Three bosons around a charge 4 in a plasma of screening length 5/4

In atomic units and in the continuum, three bosons around a fixed nucleus have H = Σ (pᵢ²/2 − 4y(rᵢ)) + Σ y(rᵢⱼ), with y = e^(−0.8r)/r and three pairs. Bound the lowest energy E.

Final and intermediate bounds are rounded outwards (lower ones down, upper ones up). Gaps come from the printed bounds.

1. Hulthén's potential. The s levels of Hulthén's −4δ/(e^(δr) − 1) are −(4/k − kδ/2)₊²/2, for k = 1, 2, …. The same formula with k > ℓ bounds the others, as lowering the centrifugal 1/r² to δ²/(4 sinh²(δr/2)) keeps it solvable. With δ = 0.8 that potential lies below −4y, so without repulsion E ≥ −3·3.6²/2 = −19.44.
δ = 1.6 fits better: with x = 0.8r, y exceeds δ/(e^(δr) − 1) by 0.8e^(−x)(1/x − 1/sinh x) ≤ 0.8x·e^(−x)/6 < 0.8/16. That costs at most 0.2 a particle, and E ≥ −3·(3.2²/2 + 0.2) = −15.96.

2. Bazley's projection. That potential's ground state is (e^(−3.2r) − e^(−4.8r))/r, at −5.12, and everything else lies at least 5.04 higher. In it
⟨e^(0.8r)⟩ = (1/5.6 − 2/7.2 + 1/8.8)/(1/6.4 − 2/8 + 1/9.6) ≤ 1.386,
⟨r·e^(0.8r)⟩ = (1/5.6² − 2/7.2² + 1/8.8²)/(1/6.4 − 2/8 + 1/9.6) ≤ 0.5972.
As 1/y(r₁₂) ≤ (r₁ + r₂)e^(0.8(r₁ + r₂)), Cauchy–Schwarz makes y(r₁₂) at least 1/(2·1.386·0.5972) ≥ 0.6040 times the projector on two such orbitals. With n particles in the orbital, the extra energy is at least 3·0.6040 (n = 3), 0.6040 + 5.04 (n = 2), 2·5.04 (n = 1) or 3·5.04 (n = 0). So E ≥ −15.96 + 3·0.6040 ≥ −14.15.

3. Trial states. In e^(−4r), ⟨y(r)⟩ = 4·4³/8.8² ≥ 3.30578. The distance u = r₁₂ has the density (32u² + 256u³ + 2048u⁴/3)e^(−8u), so ⟨y(r₁₂)⟩ = 4³/(2·8.8²) + 2·4⁴/8.8³ + 4·4⁵/8.8⁴ ≤ 1.8476. Hence E ≤ 3·(4²/2 − 4·3.30578) + 3·1.8476 ≤ −10.12.
In e^(−3.3r), ⟨y(r)⟩ = 4·3.3³/7.4² ≥ 2.62505 and ⟨y(r₁₂)⟩ = 3.3³/(2·7.4²) + 2·3.3⁴/7.4³ + 4·3.3⁵/7.4⁴ ≤ 1.4355. Hence E ≤ 3·(3.3²/2 − 4·2.62505) + 3·1.4355 ≤ −10.85.

Result: −14.15 ≤ E ≤ −10.85. Relative to the trial state's total binding, 10.85, the gaps are 79.2% (δ = 0.8), 47.1% (δ = 1.6) and 30.4% (Bazley). With one particle fewer the energy is at least −2·(5.12 + 0.2) + 0.6040 ≥ −10.04, so the last one is bound by at least 0.81.

Second case. Three bosons around a fixed nucleus have H = Σ (pᵢ²/2 − 4y(rᵢ)) + Σ y(rᵢⱼ), with y = e^(−1.4r)/r and three pairs.

1. Hulthén's potential. With δ = 1.4 that potential lies below −4y, so without repulsion E ≥ −3·3.3²/2 ≥ −16.34.
δ = 2.8 fits better: with x = 1.4r, y exceeds δ/(e^(δr) − 1) by 1.4e^(−x)(1/x − 1/sinh x) ≤ 1.4x·e^(−x)/6 < 1.4/16. That costs at most 0.35 a particle, and E ≥ −3·(2.6²/2 + 0.35) = −11.19.

2. Bazley's projection. That potential's ground state is (e^(−2.6r) − e^(−5.4r))/r, at −3.38, and everything else lies at least 3.38 higher. In it
⟨e^(1.4r)⟩ = (1/3.8 − 2/6.6 + 1/9.4)/(1/5.2 − 2/8 + 1/10.8) ≤ 1.906,
⟨r·e^(1.4r)⟩ = (1/3.8² − 2/6.6² + 1/9.4²)/(1/5.2 − 2/8 + 1/10.8) ≤ 0.9930.
As 1/y(r₁₂) ≤ (r₁ + r₂)e^(1.4(r₁ + r₂)), Cauchy–Schwarz makes y(r₁₂) at least 1/(2·1.906·0.9930) ≥ 0.2641 times the projector on two such orbitals. With n particles in the orbital, the extra energy is at least 3·0.2641 (n = 3), 0.2641 + 3.38 (n = 2), 2·3.38 (n = 1) or 3·3.38 (n = 0). So E ≥ −11.19 + 3·0.2641 ≥ −10.40.

3. Trial states. In e^(−4r), ⟨y(r)⟩ = 4·4³/9.4² ≥ 2.89723. The distance u = r₁₂ has the density (32u² + 256u³ + 2048u⁴/3)e^(−8u), so ⟨y(r₁₂)⟩ = 4³/(2·9.4²) + 2·4⁴/9.4³ + 4·4⁵/9.4⁴ ≤ 1.5033. Hence E ≤ 3·(4²/2 − 4·2.89723) + 3·1.5033 ≤ −6.25.
In e^(−3.1r), ⟨y(r)⟩ = 4·3.1³/7.6² ≥ 2.06308 and ⟨y(r₁₂)⟩ = 3.1³/(2·7.6²) + 2·3.1⁴/7.6³ + 4·3.1⁵/7.6⁴ ≤ 1.0220. Hence E ≤ 3·(3.1²/2 − 4·2.06308) + 3·1.0220 ≤ −7.27.

Result: −10.40 ≤ E ≤ −7.27. Relative to the trial state's total binding, 7.27, the gaps are 125% (δ = 1.4), 53.9% (δ = 2.8) and 43.1% (Bazley). With one particle fewer the energy is at least −2·(3.38 + 0.35) + 0.2641 ≥ −7.20, so the last one is bound by at least 0.07.

Third case. Three bosons around a fixed nucleus have H = Σ (pᵢ²/2 − 4y(rᵢ)) + Σ y(rᵢⱼ), with y = e^(−2r)/r and three pairs.

1. Hulthén's potential. With δ = 2 that potential lies below −4y, so without repulsion E ≥ −3·3²/2 = −13.5.
δ = 4 fits better: with x = 2r, y exceeds δ/(e^(δr) − 1) by 2e^(−x)(1/x − 1/sinh x) ≤ 2x·e^(−x)/6 < 2/16. That costs at most 0.5 a particle, and E ≥ −3·(2²/2 + 0.5) = −7.5.

2. Bazley's projection. That potential's ground state is (e^(−2r) − e^(−6r))/r, at −2, and everything else lies at least 2 higher. In it
⟨e^(2r)⟩ = (1/2 − 2/6 + 1/10)/(1/4 − 2/8 + 1/12) = 3.2,
⟨r·e^(2r)⟩ = (1/2² − 2/6² + 1/10²)/(1/4 − 2/8 + 1/12) ≤ 2.454.
As 1/y(r₁₂) ≤ (r₁ + r₂)e^(2(r₁ + r₂)), Cauchy–Schwarz makes y(r₁₂) at least 1/(2·3.2·2.454) ≥ 0.06367 times the projector on two such orbitals. With n particles in the orbital, the extra energy is at least 3·0.06367 (n = 3), 0.06367 + 2 (n = 2), 2·2 (n = 1) or 3·2 (n = 0). So E ≥ −7.5 + 3·0.06367 ≥ −7.31.

3. Trial states. In e^(−4r), ⟨y(r)⟩ = 4·4³/10² = 2.56. The distance u = r₁₂ has the density (32u² + 256u³ + 2048u⁴/3)e^(−8u), so ⟨y(r₁₂)⟩ = 4³/(2·10²) + 2·4⁴/10³ + 4·4⁵/10⁴ = 1.2416. Hence E ≤ 3·(4²/2 − 4·2.56) + 3·1.2416 ≤ −2.99.
In e^(−2.9r), ⟨y(r)⟩ = 4·2.9³/7.8² ≥ 1.60348 and ⟨y(r₁₂)⟩ = 2.9³/(2·7.8²) + 2·2.9⁴/7.8³ + 4·2.9⁵/7.8⁴ ≤ 0.72018. Hence E ≤ 3·(2.9²/2 − 4·1.60348) + 3·0.72018 ≤ −4.46.

Result: −7.31 ≤ E ≤ −4.46. Relative to the trial state's total binding, 4.46, the gaps are 203% (δ = 2), 68.2% (δ = 4) and 63.9% (Bazley). With one particle fewer the energy is at least −2·(2 + 0.5) + 0.06367 ≥ −4.94, which doesn't prove that the last one is bound.